Four spins coupled to two boson modes

X and Z are Pauli matrices, a string is a product of them, and a₁ and a₂ annihilate bosons. Enclose the lowest eigenvalue E₀ of
  (a) H = −2Z₁Z₄ − Z₂Z₃ − X₁ − 3X₂ − X₃ − 3X₄ + a₁†a₁ + (a₁ + a₁†)(Z₁ + Z₂ + Z₃) + 4a₂†a₂ + (a₂ + a₂†)(Z₁ + Z₂ − Z₄)
  (b) H = −2Z₁Z₄ − 2Z₂Z₃ − 2X₁ − 4X₂ − 4X₃ − 3X₄ + a₁†a₁ + (a₁ + a₁†)(Z₁ + Z₂ + Z₃) + a₂†a₂ + (a₂ + a₂†)(Z₁ + Z₂ − Z₄)
  (c) H = Z₁Z₄ + Z₂Z₃ − 2X₁ − X₂ − 4X₃ − 3X₄ + 2a₁†a₁ + (a₁ + a₁†)(Z₁ + Z₂ + Z₃) + a₂†a₂ + (a₂ + a₂†)(2Z₁ + 2Z₂ − Z₄)
  (d) H = −Z₁Z₄ + Z₂Z₃ − 3X₁ − X₂ − 4X₃ − X₄ + a₁†a₁ + (a₁ + a₁†)(2Z₁ + 2Z₂ + 2Z₃) + 4a₂†a₂ + (a₂ + a₂†)(Z₁ + 2Z₂ + 2Z₄)

Bounds are rounded outwards (lower ones down, upper ones up). Percentages come from the rounded numbers as printed.

(a) A mode of frequency ω that couples to a spin operator Q has ωa†a + (a + a†)Q = ω(a + Q/ω)†(a + Q/ω) − Q²/ω. The first term is nonnegative, and is dropped. Here Q²/ω is
  (Z₁ + Z₂ + Z₃)²/1 = 3 + 2Z₁Z₂ + 2Z₁Z₃ + 2Z₂Z₃, for a₁
  (Z₁ + Z₂ − Z₄)²/4 = 3/4 + (1/2)Z₁Z₂ − (1/2)Z₁Z₄ − (1/2)Z₂Z₄, for a₂
so H ≥ −15/4 + K, with K = −(3/2)Z₁Z₄ − 3Z₂Z₃ − X₁ − 3X₂ − X₃ − 3X₄ − (5/2)Z₁Z₂ − 2Z₁Z₃ + (1/2)Z₂Z₄. On any set of mutually anticommuting strings P, Σ⟨P⟩² ≤ 1, because the operator Σ⟨P⟩P has the mean Σ⟨P⟩² and squares to that same number. These inequalities can be added with weights. The weighted sets
  1 × {X₁, Z₁Z₂}
  2 × {X₂, Z₁Z₂}
  1 × {X₁, Z₁Z₃}
  2 × {X₃, Z₁Z₃}
  4 × {Z₂Z₃, X₂}
  3 × {Z₁Z₄, X₄}
  1 × {X₄, Z₂Z₄}
add up to 3⟨Z₁Z₄⟩² + 4⟨Z₂Z₃⟩² + 2⟨X₁⟩² + 6⟨X₂⟩² + 2⟨X₃⟩² + 4⟨X₄⟩² + 3⟨Z₁Z₂⟩² + 3⟨Z₁Z₃⟩² + ⟨Z₂Z₄⟩² ≤ 14. By Cauchy–Schwarz, with each squared coupling divided by its coefficient in that sum,
  ⟨K⟩² ≤ 14·((9/4)/3 + 9/4 + 1/2 + 9/6 + 1/2 + 9/4 + (25/4)/3 + 4/3 + (1/4)/1) = 959/6,
so E₀ ≥ −16.3926.

For an upper bound, give the spins (⟨Z⟩, ⟨X⟩) = (1, 0), (0.96, 0.28), (0.96, 0.28), (0.28, 0.96), so that ⟨Q⟩ is 2.92 for a₁ and 1.68 for a₂. A coherent state with a = −⟨Q⟩/ω adds −⟨Q⟩²/ω, and ⟨H⟩ = −2·0.28 − 0.96·0.96 − 3·0.28 − 0.28 − 3·0.96 − 8.5264 − 0.25·2.8224 = −14.7136.

Hence −16.3926 ≤ E₀ ≤ −14.7136, a gap of 11% of the trial energy's depth below the mean over all spin states with no bosons (at 0).

(b) Here Q²/ω is
  (Z₁ + Z₂ + Z₃)²/1 = 3 + 2Z₁Z₂ + 2Z₁Z₃ + 2Z₂Z₃, for a₁
  (Z₁ + Z₂ − Z₄)²/1 = 3 + 2Z₁Z₂ − 2Z₁Z₄ − 2Z₂Z₄, for a₂
so H ≥ −6 + K, with K = −4Z₂Z₃ − 2X₁ − 4X₂ − 4X₃ − 3X₄ − 4Z₁Z₂ − 2Z₁Z₃ + 2Z₂Z₄. The weighted sets
  3 × {X₁, Z₁Z₂}
  3 × {X₂, Z₁Z₂}
  3 × {X₃, Z₁Z₃}
  3 × {Z₂Z₃, X₂}
  3 × {Z₂Z₃, X₃}
  4 × {X₄, Z₂Z₄}
add up to 6⟨Z₂Z₃⟩² + 3⟨X₁⟩² + 6⟨X₂⟩² + 6⟨X₃⟩² + 4⟨X₄⟩² + 6⟨Z₁Z₂⟩² + 3⟨Z₁Z₃⟩² + 4⟨Z₂Z₄⟩² ≤ 19. By Cauchy–Schwarz,
  ⟨K⟩² ≤ 19·(16/6 + 4/3 + 16/6 + 16/6 + 9/4 + 16/6 + 4/3 + 4/4) = 3781/12,
so E₀ ≥ −23.7506.

For an upper bound, give the spins (⟨Z⟩, ⟨X⟩) = (0.96, 0.28), (0.96, 0.28), (0.8, 0.6), (−0.8, 0.6), so that ⟨Q⟩ is 2.72 for a₁ and 2.72 for a₂. Then ⟨H⟩ = −2·0.96·(−0.8) − 2·0.96·0.8 − 2·0.28 − 4·0.28 − 4·0.6 − 3·0.6 − 7.3984 − 7.3984 = −20.6768.

Hence −23.7506 ≤ E₀ ≤ −20.6768, a gap of 15% of the trial energy's depth below the mean over all spin states with no bosons (at 0).

(c) Here Q²/ω is
  (Z₁ + Z₂ + Z₃)²/2 = 3/2 + Z₁Z₂ + Z₁Z₃ + Z₂Z₃, for a₁
  (2Z₁ + 2Z₂ − Z₄)²/1 = 9 + 8Z₁Z₂ − 4Z₁Z₄ − 4Z₂Z₄, for a₂
so H ≥ −21/2 + K, with K = 5Z₁Z₄ − 2X₁ − X₂ − 4X₃ − 3X₄ − 9Z₁Z₂ − Z₁Z₃ + 4Z₂Z₄. The weighted sets
  5 × {X₁, Z₁Z₂}
  2 × {X₂, Z₁Z₂}
  3 × {X₃, Z₁Z₃}
  4 × {Z₁Z₄, X₄}
  3 × {X₄, Z₂Z₄}
add up to 4⟨Z₁Z₄⟩² + 5⟨X₁⟩² + 2⟨X₂⟩² + 3⟨X₃⟩² + 7⟨X₄⟩² + 7⟨Z₁Z₂⟩² + 3⟨Z₁Z₃⟩² + 3⟨Z₂Z₄⟩² ≤ 17. By Cauchy–Schwarz,
  ⟨K⟩² ≤ 17·(25/4 + 4/5 + 1/2 + 16/3 + 9/7 + 81/7 + 1/3 + 16/3) = 74749/140,
so E₀ ≥ −33.6068.

For an upper bound, give the spins (⟨Z⟩, ⟨X⟩) = (−1, 0), (−1, 0), (−0.28, 0.96), (0.96, 0.28), so that ⟨Q⟩ is −2.28 for a₁ and −4.96 for a₂. Then ⟨H⟩ = (−1)·0.96 + (−1)·(−0.28) − 4·0.96 − 3·0.28 − 0.5·5.1984 − 24.6016 = −32.5608.

Hence −33.6068 ≤ E₀ ≤ −32.5608, a gap of 3.2% of the trial energy's depth below the mean over all spin states with no bosons (at 0).

(d) Here Q²/ω is
  (2Z₁ + 2Z₂ + 2Z₃)²/1 = 12 + 8Z₁Z₂ + 8Z₁Z₃ + 8Z₂Z₃, for a₁
  (Z₁ + 2Z₂ + 2Z₄)²/4 = 9/4 + Z₁Z₂ + Z₁Z₄ + 2Z₂Z₄, for a₂
so H ≥ −57/4 + K, with K = −2Z₁Z₄ − 7Z₂Z₃ − 3X₁ − X₂ − 4X₃ − X₄ − 9Z₁Z₂ − 8Z₁Z₃ − 2Z₂Z₄. The weighted sets
  9 × {X₁, Z₁Z₂}
  8 × {X₃, Z₁Z₃}
  2 × {Z₂Z₃, X₂}
  5 × {Z₂Z₃, X₃}
  2 × {Z₁Z₄, X₄}
  1 × {X₂, Z₂Z₄}
  1 × {X₄, Z₂Z₄}
add up to 2⟨Z₁Z₄⟩² + 7⟨Z₂Z₃⟩² + 9⟨X₁⟩² + 3⟨X₂⟩² + 13⟨X₃⟩² + 3⟨X₄⟩² + 9⟨Z₁Z₂⟩² + 8⟨Z₁Z₃⟩² + 2⟨Z₂Z₄⟩² ≤ 28. By Cauchy–Schwarz,
  ⟨K⟩² ≤ 28·(4/2 + 49/7 + 9/9 + 1/3 + 16/13 + 1/3 + 81/9 + 64/8 + 4/2) = 33740/39,
so E₀ ≥ −43.6631.

For an upper bound, give the spins (⟨Z⟩, ⟨X⟩) = (1, 0), (1, 0), (0.96, 0.28), (0.96, 0.28), so that ⟨Q⟩ is 5.92 for a₁ and 4.92 for a₂. Then ⟨H⟩ = −0.96 + 0.96 − 4·0.28 − 0.28 − 35.0464 − 0.25·24.2064 = −42.498.

Hence −43.6631 ≤ E₀ ≤ −42.498, a gap of 2.7% of the trial energy's depth below the mean over all spin states with no bosons (at 0).